Quenched free energy of a disordered three-state Potts ladder

Each site of an infinite two-leg ladder has one of three colours. A step adds a rung, with weight u if its colours agree or v if not, times x for each leg along which the colour repeats. Steps are independently of type A with (u, v) = (1, 3) or B with (u, v) = (3, 1), equally likely, and x = 3 throughout. Bound γ = lim ⟨ln Z⟩/N = −βf per step.

Bounds are rounded outwards (lower ones down, upper ones up), as are the least and greatest ratios below. Gaps come from the printed numbers.

The state is the last rung, alike or unlike. From the old state (row) to the new (column), the transfer matrices are A = [11 42; 7 54] and B = [33 14; 21 18].

By Jensen, averaging Z itself bounds γ from above: (1/2)A + (1/2)B = [22 28; 14 36] has the characteristic polynomial λ² − 58λ + 400 and top eigenvalue 50, so γ ≤ 3.9121. Multiplying each type's matrix by some c > 0 only adds ⟨ln c⟩ to γ, but can improve this annealed bound (Morita). Annealing shifts the types' frequencies to 0.583 and 0.417, and c = (3, 4) counters that. It gives [165 182; 105 234]/2, with eigenvalue (399 + √81201)/4 ≈ 170.9895, and subtracting (1/2) ln 3 + (1/2) ln 4 leaves γ ≤ 3.8992. Such weights on runs of 2, 3 and 4 steps give 3.898370, 3.8983562 and 3.8983560. From below, ln Z is convex in the entries' logarithms, so each entry may be replaced by its geometric mean: [19.053 24.249; 12.124 31.177] has eigenvalue 43.3013, and γ ≥ 3.7681.

End the product of matrices with the column e = (1, 1), which doesn't change γ. A step M after the k steps W multiplies Z by a weighted mean of the ratios of WMe's components to We's, whatever came earlier. So the mean logarithms of the least and greatest ratio bound γ.
k = 0: Ae = (53, 61): 53 to 61; Be = (47, 39): 39 to 47. So (1/2) ln 53 + (1/2) ln 39 ≤ γ ≤ (1/2) ln 61 + (1/2) ln 47, or 3.816 ≤ γ ≤ 3.981.
k = 1: AAe = (3145, 3665): 3145/53 to 3665/61; ABe = (2155, 2435): 2435/61 to 2155/53; BAe = (2603, 2211): 2603/47 to 737/13; BBe = (2097, 1689): 563/13 to 2097/47. So (1/4) ln(3145/53) + (1/4) ln(2435/61) + (1/4) ln(2603/47) + (1/4) ln(563/13) ≤ γ ≤ (1/4) ln(3665/61) + (1/4) ln(2155/53) + (1/4) ln(737/13) + (1/4) ln(2097/47), or 3.888 ≤ γ ≤ 3.910.
k = 2: AAAe = (188525, 219925): 59.944 to 60.007; AABe = (125975, 146575): 39.993 to 40.056; ABAe = (121495, 137615): 56.378 to 56.516; ABBe = (94005, 105885): 43.484 to 43.622; BAAe = (155095, 132015): 59.583 to 59.709; BABe = (105205, 89085): 40.291 to 40.417; BBAe = (116853, 94461): 55.723 to 55.928; BBBe = (92847, 74439): 44.072 to 44.277. The unrounded ratios give 3.8970 ≤ γ ≤ 3.8998.
k = 3: AAAAe = (11310625, 13195625): 59.995 to 60.001; AAABe = (7541875, 8796875): 39.999 to 40.005; AABAe = (7116275, 8281675): 56.489 to 56.502; AABBe = (5481225, 6375825): 43.498 to 43.511; ABAAe = (7250675, 8214475): 59.678 to 59.692; ABABe = (4898825, 5547025): 40.308 to 40.322; ABBAe = (5252745, 5918865): 55.877 to 55.899; ABBBe = (4147755, 4669635): 44.101 to 44.123; BAAAe = (9300275, 7917675): 59.965 to 59.976; BAABe = (6209225, 5283825): 40.024 to 40.035; BABAe = (5935945, 5028465): 56.422 to 56.446; BABBe = (4584555, 3880035): 43.554 to 43.578; BBAAe = (6966345, 5633265): 59.616 to 59.636; BBABe = (4718955, 3812835): 40.364 to 40.384; BBBAe = (5178603, 4154211): 55.775 to 55.807; BBBBe = (4106097, 3289689): 44.193 to 44.225. The unrounded ratios give 3.89818 ≤ γ ≤ 3.89854.

Gaps are relative to the plain annealed bound's excess over the last row's midpoint, 0.0137.
k | sequences | γ ≥ | γ ≤ | gap | time
3 | 16 | 3.89818 | 3.89854 | 2.6% | <0.01 s
4 | 32 | 3.898334 | 3.898380 | 0.34% | <0.01 s
5 | 64 | 3.8983531 | 3.8983589 | 0.042% | <0.01 s
6 | 128 | 3.89835554 | 3.89835629 | 0.0055% | <0.01 s

The periodic chain AB = [1245 910; 1365 1070] grows at 3.8650 per step, below γ. Long pure stretches, with eigenvalues 60 and (51 + √1401)/2, give 3.9417, above γ.